The hyperfine ground state of an organic radical with 17 nuclei

A spin 1/2, S₁, has H = Σ A S₁·I (model values, MHz) with 6 × ¹H (I = 1/2, A = 60), 2 × ¹³C (I = 1/2, A = 50), 3 × ²H (I = 1, A = 10), 2 × ¹H (I = 1/2, A = 8) and 4 × ¹H (I = 1/2, A = −5). Bound the lowest energy E₀.

Bounds are rounded outwards (lower ones down, upper ones up), term by term in the sums for δ. Errors come from the printed bounds.

E₀ is at least the sum of the minima of H's parts, and for spins a ≤ b a dot product lies between −a(b+1) and ab. Nucleus by nucleus, E₀ ≥ −6×60×(1/2)×(1/2 + 1) − 2×50×(1/2)×(1/2 + 1) − 3×10×(1/2)×(1 + 1) − 2×8×(1/2)×(1/2 + 1) − 4×5×(1/2)×(1/2) = −392.

Call the groups' total spins S₂ to S₆. A star of bonds has no sign problem, so by Perron–Frobenius the ground state has each at its largest size, K = 6×1/2 = 3 for S₂, 2×1/2 = 1 for S₃, 3×1 = 3 for S₄, 2×1/2 = 1 for S₅ and 4×1/2 = 2 for S₆. Lieb–Mattis gives its total spin, S = |3 + 1 + 3 + 1 − 2 − 1/2| = 11/2. The collinear state gives E₀ ≤ −(1/2)×(60×3 + 50×1 + 10×3 + 8×1 + 5×2) = −139, and group by group E₀ ≥ −60×(1/2)×(3 + 1) − 50×(1/2)×(1 + 1) − 10×(1/2)×(3 + 1) − 8×(1/2)×(1 + 1) − 5×(1/2)×2 = −203.

Slice the couplings into nested layers, each with one coupling to a sum of spins S(…):
  10 S₁·S₂ ≥ −10×(1/2)×(3 + 1) = −20
  40 S₁·S(2,3) ≥ −40×(1/2)×(4 + 1) = −100
  2 S₁·S(2,3,4) ≥ −2×(1/2)×(7 + 1) = −8
  8 S₁·S(2,3,4,5) ≥ −8×(1/2)×(8 + 1) = −36
  −5 S₁·S₆ ≥ −5×(1/2)×2 = −5
So E₀ ≥ −169.

The negative couplings give at least −5, and the positive ones can be treated better. For spin 1/2 and A > 0 the ground state has every group up and the central spin down, mixed with single flip-flops. Its energy is −ΣAK/2 − δ, where the secular equation reads δ = Σ A²K/(2ΣAK + 2δ − A). Here 2ΣAK = 536 and A²K = 60²×3 = 10800, 50²×1 = 2500, 10²×3 = 300, 8²×1 = 64. The right side falls with δ, so upper and lower bounds alternate, starting from half the largest A:
  δ ≤ 30 gives δ ≥ 10800/536 + 2500/546 + 300/586 + 64/588 ≥ 20.14 + 4.57 + 0.51 + 0.1 = 25.32
  δ ≥ 25.32 gives δ ≤ 10800/526.64 + 2500/536.64 + 300/576.64 + 64/578.64 ≤ 20.51 + 4.66 + 0.53 + 0.12 = 25.82
  δ ≤ 25.82 gives δ ≥ 10800/527.64 + 2500/537.64 + 300/577.64 + 64/579.64 ≥ 20.468 + 4.649 + 0.519 + 0.11 = 25.746
  δ ≥ 25.746 gives δ ≤ 10800/527.492 + 2500/537.492 + 300/577.492 + 64/579.492 ≤ 20.475 + 4.652 + 0.52 + 0.111 = 25.758
So E₀ ≥ −5 − (536/4 + 25.758) = −164.758.

From above, couple spins of sizes a and b to c (a ⊗ b → c), step by step. In a coupled state Sᵢ acts as gᵢS(X) (projection theorem), with g = 1 at first. Joining X to Y adds the energy G times the product S(X)·S(Y), where G = Σ A gᵢgⱼ over the bonds between them:
  Align S(2,3) to 4: g = 1/4 for spin 1 and 3/4 for spin 3.
  Align S(4,5) to 4: g = 1/4 for spin 1 and 3/4 for spin 3.
  S₁ with S(2,3), 1/2 ⊗ 4 → 7/2: product (15.75 − 0.75 − 20)/2 = −2.5, G = 60×(3/4) + 50×(1/4) = 57.5, energy −143.75; g scales by (0.75 − 2.5)/15.75 = −1/9 and 10/9.
  S(1,2,3) with S(4,5), 7/2 ⊗ 4 → 15/2: product (63.75 − 15.75 − 20)/2 = 14, G = 10×(−1/9)×(3/4) + 8×(−1/9)×(1/4) = −19/18, energy −133/9; g scales by (15.75 + 14)/63.75 = 7/15 and 8/15.
  S(1…5) with S₆, 15/2 ⊗ 2 → 11/2: product (35.75 − 63.75 − 6)/2 = −17, G = −5×(−7/135) = 7/27, energy −119/27.
So E₀ ≤ −143.75 − 133/9 − 119/27 < −162.93, with S = 11/2.

Diagonalizing 155 states certifies −164.49 ≤ E₀ ≤ −164.48 MHz. Measured from the upper end, and relative to the 25.48 that it gains below the collinear state, the errors are 893% for nuclei, 151% for groups, 18% for layers, 1.1% for δ and 6.1% for the coupled state. At total Sᶻ = 11/2, ⟨Sᶻ⟩ ≈ −0.392 for S₁, 2.772 for S₂, 0.932 for S₃, 2.902 for S₄, 0.972 for S₅ and −1.685 for S₆, which add up to it apart from rounding.